Testing the harmonic approximation for a linear rotor in an axial field

(a) A linear rotor has H = L² + V with V = −4 cos θ, in units of its rotational constant. E₀ is its lowest energy. Let C be the estimate of E₀ from the harmonic approximation at the minimum of V. Prove or refute the claim E₀ ≥ C.
(b) As in (a), with V = −10 cos θ.

Bounds are rounded outwards (lower ones down, upper ones up), and in the proof C is rounded towards E₀. Gaps and percentages come from the rounded numbers as printed.

(a) The ground state has no node, so work among functions of θ alone. Here ∇²ψ = ψ″ + ψ′ cot θ, with weight sin θ. With c = cos θ ∈ [−1, 1], V = −4c.

V is least at θ = 0, where V ≈ −4 + 2θ², a 2-dimensional oscillator. So C = −4 + 2√2 > −1.172.

Take ψ = 1 + c, so that ψ′ = −sin θ. Averaging over the normalized measure, ⟨cⁿ⁺²⟩/⟨cⁿ⟩ = (n + 1)/(n + 3) and odd moments vanish, so ⟨c²⟩ = 1/3. Then
  norm = ⟨c² + 2c + 1⟩ = 1/3 + 1 = 4/3
  kinetic = ⟨−c² + 1⟩ = −1/3 + 1 = 2/3
  potential = ⟨−4c³ − 8c² − 4c⟩ = −8/3
and E₀ ≤ (2/3 − 8/3)/(4/3) = −3/2 = −1.5. That is less than C, so the claim is false.

A valid lower bound. For real W(θ), integrating ‖ψ′ + Wψ‖² by parts gives H = A†A + U, with A = d/dθ + W and U = V + div W − W², where div W = W′ + W cot θ. As A†A ≥ 0, E₀ ≥ inf U, and a number lies under U if the difference can be written with no negative term. With W = (bc + a) sin θ, U = b²c⁴ + 2abc³ + (a² − b² + 3b)c² + (−2ab + 2a − 4)c − a² − b, and inf U is largest near a = 1.38 and b = −0.250. For W = (139/100 − 13c/50) sin θ,
  div W = −39c²/50 + 139c/50 + 13/50 and W² = −169c⁴/2500 + 1807c³/2500 − 3729c²/2000 − 1807c/2500 + 19321/10000
  U = 169c⁴/2500 − 1807c³/2500 + 2169c²/2000 − 1243c/2500 − 16721/10000
  U + 7/4 = (c − 1/3)²[(1 − c)(1144/1875 − 169c/2500) + 451/30000] + (1139/135000 − 691c/135000) ≥ 0
so E₀ ≥ −7/4 = −1.75.

So −1.750 ≤ E₀ ≤ −1.500, a gap of 11% of the zero-point energy (2.30). Numerically (uncertified) E₀ ≈ −1.7049. On the same scale the lower bound misses it by 2.0%, and the upper by 8.9%. C ≈ −1.1716 lies above the numerical E₀ by 23% of that scale.

(b) With c = cos θ ∈ [−1, 1], V = −10c.

V is least at θ = 0, where V ≈ −10 + 5θ², a 2-dimensional oscillator. So C = −10 + 2√5 > −5.528.

Take ψ = 1 + 4c + 4c², so that ψ′ = (−8c − 4) sin θ. Averaging over the normalized measure, ⟨cⁿ⁺²⟩/⟨cⁿ⟩ = (n + 1)/(n + 3) and odd moments vanish, so ⟨c²⟩ = 1/3 and ⟨c⁴⟩ = 1/5. Then
  norm = ⟨16c⁴ + 32c³ + 24c² + 8c + 1⟩ = 16/5 + 8 + 1 = 61/5
  kinetic = ⟨−64c⁴ − 64c³ + 48c² + 64c + 16⟩ = −64/5 + 16 + 16 = 96/5
  potential = ⟨−160c⁵ − 320c⁴ − 240c³ − 80c² − 10c⟩ = −64 − 80/3 = −272/3
and E₀ ≤ (96/5 − 272/3)/(61/5) = −1072/183 < −5.857. That is less than C, so the claim is false.

A valid lower bound. With W = (bc + a) sin θ, U = b²c⁴ + 2abc³ + (a² − b² + 3b)c² + (−2ab + 2a − 10)c − a² − b, and inf U is largest near a = 2.43 and b = −0.470. For W = (61/25 − 12c/25) sin θ,
  div W = −36c²/25 + 122c/25 + 12/25 and W² = −144c⁴/625 + 1464c³/625 − 3577c²/625 − 1464c/625 + 3721/625
  U = 144c⁴/625 − 1464c³/625 + 2677c²/625 − 1736c/625 − 3421/625
  U + 152/25 = (1 − c)[(c − 1/2)²(1511/1250 − 144c/625) + (841/1250)(c − 39/58)²] ≥ 0
so E₀ ≥ −152/25 = −6.08.

So −6.080 ≤ E₀ ≤ −5.857, a gap of 5.6% of the zero-point energy (3.95). Numerically (uncertified) E₀ ≈ −6.0451. On the same scale the lower bound misses it by 0.88%, and the upper by 4.8%. C ≈ −5.5279 lies above the numerical E₀ by 13% of that scale.